Barta bounds for the 5fφ level of ON¹⁴⁺ at R = 3

An electron in ℝ³ has H = −½Δ − 8/r_A − 7/r_B in atomic units, with A and B fixed 3 apart. With ξ = (r_A+r_B)/3 and η = (r_B−r_A)/3, 5fφ is ρ³e^(3iφ)f(ξ)g(η), in cylindrical ρ and φ, where f has one node and g has no node. We enclose its energy E without any integral.

Bounds are rounded outwards (lower ones down, upper ones up). Gaps come from the printed bounds.

For E = −(2/9)p², 2r_Ar_B(H−E) acts on fg as the sum of
X = −(ξ²−1)∂² − 8ξ∂ + p²(ξ²−1) − 45ξ and Y = −(1−η²)∂² + 8η∂ + p²(1−η²) − 3η.
X's second eigenvalue α and Y's lowest β grow with p and cancel at 5fφ, so α + β ≥ 0 at some p proves E ≥ −(2/9)p². Barta's inequality, applied between the nodes, keeps them within the ranges of Xf/f and Yg/g for trial functions with the right numbers of nodes. These ratios have poles unless Xf and Yg vanish at the nodes.

From below, take p = 3.67, t = (ξ−1)/(ξ+1) in [0,1), and f = (ξ+1)^(2.131) e^(−3.67ξ)h(t). Then Xf/f has the term (7.34×6.131 − 45)ξ ≥ 0.00154, and the rest is −24.1655 − 10.9342t − [t(1−t)²h″ + (4 − 12.418t − 6.262t²)h′]/h. Put h = (t−0.2867)exp(∫v dt) with v = ℓ + (t−0.2867)(−0.052), where ℓ ≈ 0.2569 has the least degree that makes Xf vanish at 0.2867. That makes the rest
−11.3010 − 0.1260t + 0.4067t² − 0.3028t³ + 0.0337t⁴ − 0.0027t⁵,
whose turning and end values are −11.3010 at t = 0, −11.3123 at 0.20, −11.2836 at 0.82 and −11.2921 at 1. Adding the ξ term's 0.00154, α ≥ −11.311.
Put g = exp(∫v dη) with v = 0.546 + 1.653η. Then Yg/g = 13.4689 − 3η − 13.4689η² − (1−η²)(1.9511 + 1.8051η + 2.7324η²) + 8η(0.546 + 1.653η)
= 11.5178 − 0.4371η − 1.0262η² + 1.8051η³ + 2.7324η⁴,
whose turning and end values are 11.8560 at η = −1, 11.3571 at −0.68, 11.5559 at −0.17, 11.3574 at 0.35 and 14.5920 at 1. So β ≥ 11.357, α + β ≥ 0.046, and E ≥ −(2/9)(3.67)² ≥ −2.994. Here and below, coefficients are shown rounded, but each step and value uses the exact ones.

From above, take p = 3.645, and f = (ξ+1)^(2.17) e^(−3.645ξ)h(t). Then Xf/f has the term (7.29×6.17 − 45)ξ ≤ −0.0207, and the rest is −24.4993 − 11.2189t − [t(1−t)²h″ + (4 − 12.24t − 6.34t²)h′]/h. Put h = (t−0.29)exp(∫v dt) with v = ℓ + (t−0.29)(−0.07), where ℓ ≈ 0.2832 has the least degree that makes Xf vanish at 0.29. That makes the rest
−11.9201 + 0.2020t + 0.3076t² − 0.4158t³ + 0.0523t⁴ − 0.0049t⁵,
whose turning and end values are −11.9201 at t = 0, −11.7547 at 0.79 and −11.7789 at 1. Adding the ξ term's −0.0207, α ≤ −11.775.
Put g = exp(∫v dη) with v = 0.57 + 1.26η. Then Yg/g = 13.2860 − 3η − 13.2860η² − (1−η²)(1.5849 + 1.4364η + 1.5876η²) + 8η(0.57 + 1.26η)
= 11.7011 + 0.1236η − 3.2087η² + 1.4364η³ + 1.5876η⁴,
whose turning and end values are 8.5200 at η = −1, 11.7023 at 0.02, 11.0889 at 0.71 and 11.6400 at 1. So β ≤ 11.703, α + β ≤ −0.072, and E ≤ −(2/9)(3.645)² ≤ −2.952.

At p = 3.67, α's floor −11.311 becomes −19.64 with the node 0.2867 at 0.2767, −13.96 with the node 0.2867 at 0.2967 and −11.332 without the coefficient −0.052. At p = 3.67, β's floor 11.357 becomes 9.68 without the coefficient 0.546 and −1.37 without the coefficient 1.653. Without (ξ+1)^(2.131), Xf/f would fall like −15.64ξ and give no bound.

Tuning p, the nodes and the polynomials in the two exponents, of the listed degrees in t and η, gives these bounds on E. It starts from a fit to the finite-difference results below. The slack is how far the floors lie under α and β at the true p.
degrees | lower | upper | gap/(−E) | slack under α, β | time
1, 0 | −4.21 | −2.85 | 46% | 0.03, 14 | 40 ms
1, 1 | −3.92 | −2.89 | 35% | 0.03, 11 | 60 ms
2, 2 | −2.991 | −2.962 | 0.97% | 0.004, 0.2 | 70 ms
2, 3 | −2.984 | −2.972 | 0.40% | 0.004, 0.05 | 60 ms
3, 4 | −2.9820 | −2.9797 | 0.077% | 2×10⁻⁵, 0.02 | 60 ms
4, 6 | −2.98078 | −2.98059 | 0.0064% | 3×10⁻⁶, 0.002 | 90 ms
5, 8 | −2.980694 | −2.980679 | 0.00050% | <10⁻⁶, 0.0001 | 0.1 s

Finite differences, uncertified, give E ≈ −2.98069 and α = −β ≈ −11.48, with f vanishing at t ≈ 0.288. At degree 2, the best Yg/g touches its floor at −0.69 (weight 0.16) and 0.36 (weight 0.84), the weights being the Lagrange multipliers of the search for the highest floor. As a distribution these have ⟨η⟩ = 0.19 and ⟨η²⟩ = 0.19, against the true 0.15 and 0.16.